Free energy of a four-state model with exclusions on the square lattice

Each site of the infinite square lattice is in one of the states a, b, c, d. Nearest neighbours may not form the pairs bd, cc, cd or dd, in either order. The states have activities (1, 2, 3, 3). Bound κ = lim Z^(1/N), where Z sums these weights on a rectangle of N sites with free boundaries. The free energy per site is −kT ln κ.

Bounds are rounded outwards (lower ones down, upper ones up). Gaps and percentages come from the printed numbers.

Let λₙ and μₙ be the growth factors of Z per row on an open strip and on a cylinder, with rows of n sites. Building Z column by column instead uses a matrix S that is symmetric, because the weights are mirror symmetric. Rayleigh's principle for S, with half of a strip as trial vector, gives κ^(n−m) ≥ λₙ/λₘ for odd m < n, and tr Sⁿ gives κⁿ ≤ μₙ for even n (Calkin–Wilf).

Each growth factor is the top eigenvalue of a transfer matrix T. Rows equivalent under spatial symmetry form one class. Entry (i, j) sums the weights of all rows of class j that can follow one of class i. Rows that are forbidden, or that nothing can follow, are left out.

Strip of 1, on a, b, c, d: T = [1 2 3 3; 1 2 3 0; 1 2 0 0; 1 0 0 0] has the characteristic factor x⁴ − 3x³ − 12x² + 6x + 18, so λ₁ ≈ 5.0123.
Strip of 2, on aa, ab, ac, ad, bb, bc: T = [1 4 6 6 4 12; 1 4 6 3 4 12; 1 4 3 3 4 6; 1 2 3 3 0 0; 1 4 6 0 4 12; 1 4 3 0 4 6] maps (58, 56, 40, 15, 54, 38) to (1284, 1239, 891, 335, 1194, 846), so 1194/54 ≤ λ₂ ≤ 335/15. Numerically, λ₂ ≈ 22.197. Closing it changes nothing, so μ₂ = λ₂.
Cylinder of 3, on aaa, aab, aac, aad, abb, abc, bbb, bbc: T = [1 6 9 9 12 36 8 36; 1 6 9 6 12 36 8 36; 1 6 6 6 12 24 8 24; 1 4 6 6 4 12 0 0; 1 6 9 3 12 36 8 36; 1 6 6 3 12 24 8 24; 1 6 9 0 12 36 8 36; 1 6 6 0 12 24 8 24] maps (4, 4, 3, 1, 4, 3, 4, 3) to (360, 357, 276, 96, 354, 273, 351, 270), so 351/4 ≤ μ₃ ≤ 96. Numerically, μ₃ ≈ 89.927.

Each eigenvalue lies between a Rayleigh quotient and the largest ratio (Tv)ᵢ/vᵢ of a positive vector (Collatz–Wielandt), and what follows uses those enclosures unrounded, or the exact values. The table takes the best m, and gives the least gap so far in ln κ over the estimated entropy, Δ ≈ 0.91 per site. The time at n = 5 includes finding μ₅.
n | m | κ ≥ | κ ≤ | gap/Δ | time
2 | 1 | 4.4284 | 4.7114 | 6.8% | <0.01 s
3 | 1 | 4.4753 | – | 5.6% | <0.01 s
4 | 3 | 4.5217 | 4.5353 | 0.33% | <0.01 s
5 | 3 | 4.5223 | – | 0.32% | 0.02 s
6 | 5 | 4.5229 | 4.5245 | 0.039% | 0.08 s
7 | 5 | 4.5229 | – | 0.039% | 0.07 s
8 | 7 | 4.52295 | 4.52318 | 0.0056% | 2 s
9 | 7 | 4.52295 | – | 0.0056% | 2 s

Parity matters here: μ₃^(1/3) = 4.480 is below κ.

Altogether 4.52295 ≤ κ ≤ 4.52318, so 1.509164 ≤ ln κ ≤ 1.509216. Averaging each interaction independently, like Pauling, gives κ ≈ 9 × (11/27)² = 1.4938, whose logarithm lies 122% of Δ below the lower bound.